Enclosing the natural occupation numbers of acrolein

Acrolein, C₃H₄O, is the planar all-trans zigzag CH₂–CH–CH–O, numbered 1 to 4 in that order. Its chain bonds lie in the yz plane at ±30° to +y, with the even atoms towards +z, and all its angles are 120°. It has C1–C2 = 1.34, C2–C3 = 1.48, C3–O4 = 1.22 and C–H = 1.09 Å. Ĥ is the Coulomb Hamiltonian of 4 π electrons (26 more are frozen) in 4 orbitals: π₁² π₂² of Hartree–Fock (RHF) in cc-pVDZ, and the 2 virtual π combinations closest to the STO-3G space. Its rounded integrals define a finite-basis problem, not the continuum one. Energies are in mEh, with totals counted from E(RHF) = −190.776 Eh. The Fock levels are π₁ −534 (50% on O4), π₂ −393 (43% on C1), π₃ 175 (34% on C1) and π₄ 351 (37% on C2). Percentages are uncertified weights of orbitals on atoms and, below, of vectors in excitations i → a of the RHF determinant (only the largest are listed).

ψ is the lowest of 20 ¹A′ states (in Cs), and n₁ ≥ … ≥ n₄ are the eigenvalues of its spin-summed one-electron density matrix. Given sharp floors L under its energy and β under the next level, bound them from the energies E and occupations of trial states φ: the normalized Møller–Plesset wavefunctions through a given order. Bounds are rounded outwards. Widths are taken from the printed bounds; other table entries, intermediate steps and diagnostics use unrounded values.

As an exception, sums of occupations come from their rounded bounds. The margin (±) from Weyl's inequality is rounded up.

The second ¹A′ level (21% π₁ → π₃), rounded down, is β = 319. A verified Cholesky factorization of Ĥ − β plus a rank-one term proves that only ψ lies below it (this step needs the whole matrix, and is not timed below). A converged Temple bound gives L ≈ −54.6622. By Eckart, the angle between φ and ψ has sin²θ ≤ (E − L)/(β − L). Half of any orbital's occupation is a probability, sin²α, and no measurement separates two states by more than their angle, so α moves by at most θ. By min–max this holds for each n_k.

Order 2 lies 2.7915 above L, so θ ≤ arcsin √(2.7915/373.662) ≈ 0.08655. Its n₃ = 0.0564 has α = 0.1687, so ψ's lies between 2 sin²(0.1687 − θ) and 2 sin²(0.1687 + θ), in [0.013, 0.128]. Its n₂ = 1.9494 has α = 1.4110, so ψ's lies between 2 sin²(1.4110 − θ) and 2 sin²(1.4110 + θ), in [1.881, 1.990]. Weyl's inequality with the trace distance gives only n₃ = 0.0564 ± 0.173, which does not even prove it positive. The last column divides by the uncertified true n₃ = 0.0891.
φ | dimension | ms to find φ | E − L | θ ≤ | true θ (uncertified) | n₂ of φ | of ψ | n₃ of φ | of ψ | width/n₃
RHF | 1 | <0.1 | 54.7 | 0.393 | 0.27 | 2 | [1.707, 2] | 0 | [0, 0.293] | 3.3
order 1 | 15 | 0.2 | 11.7 | 0.178 | 0.13 | 1.9755 | [1.837, 2] | 0.0273 | [0, 0.170] | 1.9
order 2 | 20 | 0.2 | 2.79 | 0.0866 | 0.066 | 1.9494 | [1.881, 1.990] | 0.0564 | [0.013, 0.128] | 1.3
order 3 | 20 | 0.3 | 0.672 | 0.0425 | 0.032 | 1.9337 | [1.899, 1.961] | 0.0734 | [0.044, 0.109] | 0.73
order 4 | 20 | 0.3 | 0.159 | 0.0207 | 0.015 | 1.9254 | [1.908, 1.941] | 0.0821 | [0.066, 0.100] | 0.38
order 6 | 20 | 0.5 | 0.00867 | 0.00482 | 0.0034 | 1.9195 | [1.9156, 1.9233] | 0.0880 | [0.0841, 0.0921] | 0.090
order 8 | 20 | 0.6 | 0.000548 | 0.00122 | 0.0010 | 1.9184 | [1.9174, 1.9194] | 0.0890 | [0.0880, 0.0901] | 0.024

With order 8's θ ≤ 0.00122:
occupation | φ's natural orbital | in φ | α | in ψ
n₁ | 83% π₁ | 1.9433 | 1.4016 | [1.9424, 1.9441]
n₂ | 83% π₂ | 1.9184 | 1.3674 | [1.9174, 1.9194]
n₃ | 100% π₃ | 0.0890 | 0.2126 | [0.0880, 0.0901]
n₄ | 100% π₄ | 0.0493 | 0.1577 | [0.0485, 0.0501]

The weak occupations, from n₃ on, add up to [0.1365, 0.1402], while 4 less the others gives [0.1365, 0.1402]. Between 0.02 and 1.98, a common rule for choosing active orbitals, lie n₁ to n₄, and provably no others. Lowering L by 0.1 would widen n₃ to [0.075, 0.104], by 1 to [0.051, 0.137] and by 10 to [0.005, 0.268].

Varying C1–C2, with new orbitals, order 8 gives:
C1–C2 | E − L | β − L | θ ≤ | n₂ of φ | of ψ | n₃ of φ | of ψ
1.20 Å | 0.000249 | 424 | 0.000767 | 1.9276 (π₂) | [1.9270, 1.9283] | 0.0768 (π₃) | [0.0762, 0.0774]
1.34 Å | 0.000548 | 374 | 0.00122 | 1.9184 (π₂) | [1.9174, 1.9194] | 0.0890 (π₃) | [0.0880, 0.0901]
1.50 Å | 0.00119 | 326 | 0.00192 | 1.8885 (π₂) | [1.8866, 1.8903] | 0.1183 (π₃) | [0.1165, 0.1202]
1.60 Å | 0.00186 | 301 | 0.00249 | 1.8620 (π₂) | [1.8594, 1.8646] | 0.1440 (π₃) | [0.1413, 0.1466]

So n₃ rises at each step from 1.20 Å to 1.60 Å.